Temple and Schur bounds for Fe₄ as a cubane

All 4 sites are Fe³⁺ (s = 5/2). H = Σ J Sᵢ·Sⱼ over 6 bonds (model values, cm⁻¹):
J = 70 on 2–3
J = 60 on 1–2, 1–3, 1–4, 3–4
J = 50 on 2–4
Bound E(S), the lowest energy of total spin S, and find the ground state's spin.

Bounds are rounded outwards (lower ones down, upper ones up), and the squared elements w and the terms of Schur's sum are rounded up. Errors and differences come from the printed numbers.

With S(…) summing spins, H is H₀ = 50 S₂·S₄ + 60 S₁·S(2,4) + 60 S(1,2,4)·S₃ plus V = 10 S₂·S₃. If S(2,4) and S(1,2,4) have spins a and b, H₀ has Kambe's levels ε = −5 a(a+1) + 30 S(S+1) − 962.5. Also 10 S₂·S₃ ≥ −10×(5/2)×(5/2 + 1) = −87.5.

By Weyl, a sector's nth level is at least its nth ε − 87.5; ρ is this bound for n = 2. Its first Kambe state has ⟨H⟩ = η ≥ E, where each bond of V adds J × projection factors × the dot product of the groups it joins. V's squared elements w to other states follow from 6j symbols, and only nonzero ones are listed. Temple gives E ≥ η − Σw/(ρ − η) if η < ρ. The Schur complement gives E ≥ L if L < ρ and Σ w/(ε − 87.5 − L) ≤ η − L.

S = 0, 6 multiplets: (a, b) = (5, 5/2) at ε = −1112.5, (4, 5/2) at −1062.5, (3, 5/2) at −1022.5, (2, 5/2) at −992.5, …
  η = −1112.5 + 10×(6/7)×(−35/4) = −1187.5, and ρ = −1150.
  To (4, 5/2) at −1062.5: w = 10²×275/144 < 191
  Temple: E ≥ −1187.5 − 191/37.5 ≥ −1192.60.
  Schur: L = −1192.05 works, as 191/42.05 ≤ 4.543 ≤ 4.55.

S = 1, 15 multiplets: (a, b) = (5, 5/2) at ε = −1052.5, (5, 7/2) at −1052.5, (4, 3/2) at −1002.5, (4, 5/2) at −1002.5, …
  η = −1052.5 + 10×(6/7)×(−31/4) = −15665/14, between −1118.929 and −1118.928. The lowest ε is degenerate, so Weyl's E ≥ −1140 stands.

Diagonalization certifies −1190.1242 ≤ E(0) ≤ −1190.1241. Errors from that upper end, relative to η − E ≈ −1187.5 + 1190.1241 = 2.6241, with Schur and Ritz keeping the lowest Kambe states exactly:
  Weyl: ≥ −1200 (376%)
  Temple: ≥ −1192.60 (94%)
  1 state: ≥ −1192.05 (73%), ≤ −1187.5 (100%)
  2 states: ≥ −1190.24 (4.4%), ≤ −1189.96 (6.3%)
  3 states: ≥ −1190.1294 (0.20%), ≤ −1190.1159 (0.31%)
  5 states: ≥ −1190.1243 (<0.01%), ≤ −1190.1241 (<0.01%)
Second-order perturbation theory, −1187.5 − 191/50 ≈ −1191.32, is too low by 46% of η − E.

For other spins Weyl gives E(2) ≥ −1020 from (5, 5/2), E(3) ≥ −840 from (5, 5/2), E(4) ≥ −600 from (5, 5/2), and no less for the rest. So S = 0 is lowest, by between −1140 + 1190.1241 = 50.1241 and −1118.928 + 1190.1242 = 71.1962 cm⁻¹.